Fm²³⁺ with a weaker or stronger exclusion principle

The fermium ion Fm²³⁺ has 77 electrons and a fixed nucleus, with H = Σᵢ(−½∇ᵢ² − 100/rᵢ) + W (continuum, nonrelativistic, atomic units), where W sums 1/rᵢⱼ over 2926 pairs. Suppose that the electrons were fermions with g spin states: g = 2 is the real case, and g = 77 has the same lowest energy as bosons. Bound the lowest energy E(g) for g = 1, 2, 4, 8, 12 and 77.

Bounds on energies and on their ratios are rounded outwards (lower ones down, upper ones up). Gaps and percentages come from the printed numbers.

Without W, shell n holds gn² particles at −5000/n²:

g | shell populations | Σ 1/(2n²) | E(g) ≥
1 | 1, 4, 9, 16, 25, 22 | 101/36 | −28056
2 | 2, 8, 18, 32, 17 | 217/50 | −43400
4 | 4, 16, 36, 21 | 213/32 | −66563
8 | 8, 32, 37 | 181/18 | −100556
12 | 12, 48, 17 | 233/18 | −129445
77 | 77 | 77/2 | −385000

Smearing the 77 electrons to Gaussians of width s lowers their repulsion, and their difference from a screening charge (charges q shaped like exp(−r²/a²)) has a positive Coulomb energy. Dropping that square gives Onsager's inequality W ≥ Σᵢu(rᵢ) − D, with u(r) = maxₛ[Σq erf(r/√(a² + s²))/r − 1/(√(2π)s)] and D = ΣΣqq′/√(π(a² + a′²)). That leaves independent electrons, whose lowest levels we add up. This holds for every g, with g(2l + 1) places in each level of −½∇² − 100/r + u.

For g = 1, (q, a) = (2.9, 0.029), (10.8, 0.098), (27.7, 0.27), (35.4, 0.7) gives D ≤ 6543.70 and, per electron, the lower bounds 1s −4639.48, 2s −939.08, 2p³ −928.29, 3s −305.30, 3p³ −298.68, 3d⁵ −285.71, 4s −116.55, 4p³ −112.66, 4d⁵ −105.07, 4f⁷ −94.12, 5s −49.32, 5p³ −47.13, 5d⁵ −42.89, 5f⁷ −36.82, 5g⁹ −29.14, 6s −23.84, 6p³ −22.70, 6d⁵ −20.51, 6f⁷ −17.49, 6g⁶ −13.92, so E(1) ≥ −13957.64 − 6543.70 ≥ −20502. Hartree–Fock for 1s 2s 2p³ 3s 3p³ 3d⁵ 4s 4p³ 4d⁵ 4f⁷ 5s 5p³ 5d⁵ 5f⁷ 5g⁹ 6s 6p³ 6d⁵ 6f⁷ 6g⁶ gives E(1) ≤ −20286.

For g = 2, (q, a) = (3.2, 0.019), (13, 0.069), (32.3, 0.2), (28.4, 0.5) gives D ≤ 10345.08 (the unrounded sum of self-energies near 215, 977, 2081, 644 and cross terms near 656, 581, 205, 2239, 825, 1922) and, per electron, the lower bounds 1s² −4443.71, 2s² −807.43, 2p⁶ −786.17, 3s² −227.01, 3p⁶ −215.94, 3d¹⁰ −194.71, 4s² −76.12, 4p⁶ −70.74, 4d¹⁰ −60.52, 4f¹⁴ −46.22, 5s² −31.96, 5p⁶ −29.61, 5d⁹ −25.29, so E(2) ≥ −21214.21 − 10345.08 ≥ −31560. Hartree–Fock for [Xe] 4f¹⁴ 5d⁹ gives E(2) ≤ −31100.

For g = 4, (q, a) = (3.1, 0.012), (11.6, 0.041), (33.9, 0.12), (28.3, 0.34) gives D ≤ 16196.33 and, per electron, the lower bounds 1s⁴ −4160.36, 2s⁴ −647.43, 2p¹² −609.28, 3s⁴ −154.04, 3p¹² −138.13, 3d²⁰ −108.39, 4s⁴ −50.80, 4p¹² −45.08, 4d⁵ −35.14, so E(4) ≥ −31903.90 − 16196.33 ≥ −48101. Hartree–Fock for 1s⁴ 2s⁴ 2p¹² 3s⁴ 3p¹² 3d²⁰ 4s⁴ 4p¹² 4d⁵ gives E(4) ≤ −47238.

For g = 8, (q, a) = (3.2, 0.0087), (5, 0.019), (26.9, 0.051), (41.3, 0.18) gives D ≤ 24780.72 and, per electron, the lower bounds 1s⁸ −3780.74, 2s⁸ −486.08, 2p²⁴ −424.90, 3s⁸ −102.79, 3p²⁴ −85.02, 3d⁵ −56.25, so E(8) ≥ −47476.21 − 24780.72 ≥ −72257. Hartree–Fock for 1s⁸ 2s⁸ 2p²⁴ 3s⁸ 3p²⁴ 3d⁵ gives E(8) ≤ −70745.

For g = 12, (q, a) = (4.7, 0.0083), (7.8, 0.019), (41.5, 0.059), (22.3, 0.19) gives D ≤ 33509.22 and, per electron, the lower bounds 1s¹² −3470.67, 2s¹² −367.70, 2p³⁶ −293.05, 3s¹² −82.61, 3p⁵ −65.79, so E(12) ≥ −57930.51 − 33509.22 ≥ −91440. Hartree–Fock for 1s¹² 2s¹² 2p³⁶ 3s¹² 3p⁵ gives E(12) ≤ −89320.

For g = 77, (q, a) = (3.8, 0.0052), (18.2, 0.01), (37.9, 0.018), (16.9, 0.034) gives D ≤ 133592.54 (the unrounded sum of self-energies near 1108, 13215, 31836, 3351 and cross terms near 6924, 8674, 2107, 37799, 9793, 18787) and, per electron, the lower bounds 1s⁷⁷ −1327.70, so E(77) ≥ −102232.90 − 133592.54 ≥ −235826. Hartree–Fock for 1s⁷⁷ gives E(77) ≤ −227079. By hand, 77 copies of exp(−ζr) with ζ = 100 − 5 × 76/16 = 76.25 give −77ζ²/2 ≤ −223841.

Each gap, split by evaluating the steps in the determinant, against its exchange and self-interaction energy X (uncertified):

g | gap | gap/upper bound's size | smearing loss | dropped square | the rest | X | gap/X
1 | 216 | 1.1% | 79 | 135 | 2 | 376 | 0.57
2 | 460 | 1.5% | 199 | 256 | 5 | 474 | 0.97
4 | 863 | 1.8% | 384 | 473 | 6 | 598 | 1.4
8 | 1512 | 2.1% | 662 | 838 | 12 | 750 | 2.0
12 | 2120 | 2.4% | 905 | 1201 | 14 | 876 | 2.4
77 | 8747 | 3.9% | 3368 | 5308 | 71 | 1744 | 5.0

Thomas–Fermi theory would make E proportional to g^(2/3), which ratios of the bounds can test.

g | (g/2)^(2/3) | E(g)/E(2), certified | that scaling is
1 | 0.630 | 0.642 to 0.660 | too small
4 | 1.587 | 1.496 to 1.547 | too large
8 | 2.520 | 2.241 to 2.324 | too large
12 | 3.302 | 2.830 to 2.941 | too large
77 | 11.402 | 7.195 to 7.583 | too large

So the exclusion principle costs Fm²³⁺ between 195519 and 204726 hartree.